The best shape of cluster for the periodic Anderson model on the simple cubic lattice at n = 2

Spin-½ electrons move on an infinite three-dimensional lattice. Each site i also has a second orbital, labelled i′. The bond vectors, in the lattice basis, are (1,0,0), (0,1,0), (0,0,1). Each site has six bonds.

  H = −Σ_bonds t T_ij + Σ_sites [U₂ d_i′ + ε′ n_i′ − v T_ii′],

with T_ij = Σ_σ (c†_iσ c_jσ + h.c.), n_i = n_i↑ + n_i↓ and d_i = n_i↑ n_i↓. Here t = 1, U₂ = 4, ε′ = −1 and v = 2. There are n = 2 electrons per site, and e is the ground-state energy per site.

Which of these clusters of four sites gives the highest lower bound on e? Sites are named by position, so 100 is the site at (1,0,0).
  (a) 000 001 010 101
  (b) 000 001 010 100
  (c) 000 001 010 011

Bounds are rounded outwards (lower ones down, upper ones up). Gaps come from the printed numbers.

Averaging a ground state over the lattice's symmetries keeps its energy and gives equivalent terms equal means. So if a cluster operator h has the same total coefficient, for each type of term, as one cell of H − μ Σ (n_i + n_i′), then e − 2μ = ⟨h⟩, which is at least the lowest level λ of h over all sectors of particle number and Sᶻ. Each bound has its own best μ, and a cluster's means refer to a mixture of the lowest states of h with the right density. A cell has three bonds, so with the sites numbered as listed, equal weights are:
cluster | bonds | shape | weight of a bond | of a site
(a) | 12 13 24 | path | 1 | 1/4
(b) | 12 13 14 | star | 1 | 1/4
(c) | 12 13 24 34 | 4-ring | 3/4 | 1/4

Upper bounds come from trial states. Uncorrelated sites, filled at random so as to minimize just the on-site terms, have energy about −4.1970. A Hartree–Fock state with no appreciable local spins and about equal densities on all sites gives e ≤ −4.7005. Separate rods holding 1/2 of the bonds, in matrix-product states of bond dimension 50, give e ≤ −4.5465. A gap is the distance from a lower bound to −4.7005, relative to the energy −4.1970 + 4.7005 = 0.5035 gained over the uncorrelated sites.

Each bound is at its best μ. N lists the particle numbers in one optimal mixture, with uncertified probabilities.
cluster | equal weights | optimized weights | gap | N | seconds
(a) | −6.4763 | −6.1894 | 296% | 8 | 9
(b) | −6.2881 | −5.6904 | 197% | 8 | 15
(c) | −5.8611 | −5.8611 | 231% | 8 | 3

Cluster (b) is best after optimization, while with equal weights (c) is best. More bonds do not settle it: (c) has 4, against 3 in (b). Reweighting helps (b) most, by 0.5977.

The weights of (a), at μ = 0.58, round to
  h = −1.91(T_11′ + T_22′)/2 − 0.09(T_33′ + T_44′)/2 − 1.52 T_12 − 1.48(T_13 + T_24)/2 + 3.99(d_1′ + d_2′)/2 + 0.01(d_3′ + d_4′)/2 − 1.57(n_1′ + n_2′)/2 − 0.01(n_3′ + n_4′)/2 − 0.46(n_1 + n_2)/2 − 0.12(n_3 + n_4)/2.
With 0, 1, 2, … electrons the lowest levels are about 0.00, −2.50, −4.98, −6.12, −6.96, −7.13, −7.311, −7.328, −7.349, −7.338, −7.329, −7.22, −7.07, −6.23, −4.90, −2.65, −0.32. The proved minimum gives e ≥ −7.3494 + 0.58 × 2 = −6.1894.

For (b), at μ = 0.33, h is the sum over rows of the coefficient times the average of the operators.
operators | equal share | mean at equal shares (uncertified) | optimized coefficient, rounded
T_ii′, total −2:
  T_11′ | 1/4 | 0.76 | −1.98
  T_22′, T_33′, T_44′ | 3/4 | 1.52 | −0.02
d_i′, total 4:
  d_1′ | 1/4 | 0.06 | 3.95
  d_2′, d_3′, d_4′ | 3/4 | 0.11 | 0.05
n_i′, total −1.33:
  n_1′ | 1/4 | 0.96 | −1.31
  n_2′, n_3′, n_4′ | 3/4 | 0.89 | −0.02
n_i, total −0.33:
  n_1 | 1/4 | 1.02 | −0.32
  n_2, n_3, n_4 | 3/4 | 1.11 | −0.01
The terms that leave no choice add −3(T_12 + T_13 + T_14)/3.
The levels are about 0.00, −3.26, −6.10, −6.305, −6.317, −6.328, −6.338, −6.348, −6.351, −6.349, −6.344, −6.333, −6.321, −6.308, −5.84, −3.13, 0.68. The proved minimum gives e ≥ −6.3506 + 0.33 × 2 = −5.6906. A separate certificate, not shown, has less rounded coefficients, and its own minimum over all particle numbers gives −5.6904. Equal weights let ⟨T_22′⟩ exceed ⟨T_11′⟩ by 0.76, and the optimum brings both to about 1.23.

The gap 0.9899 of (b) splits among the terms of H by the difference of their uncertified means:
term | coefficient per site | mean in the bound | in the best trial state | part of the gap
T_ii′ | −2 | 1.2315 | 1.7471 | −1.031
T_ij | −3 | 0.8858 | 0.3642 | 1.565
d_i′ | 4 | 0.0867 | 0.1887 | 0.408
n_i′ | −1 | 0.9170 | 0.8688 | 0.048

Two shapes can share H, each adding its own λ. Pairing (b) with (c) gains nothing at this precision. No other pair was tried.

Result: −5.6904 ≤ e ≤ −4.7005, a gap of 197%. The lower bound comes from the separate certificate for cluster (b).

With U₂ set to zero, the optimized bounds become (a) −6.8850, (b) −6.3852 and (c) −6.6779, so the lead is unchanged.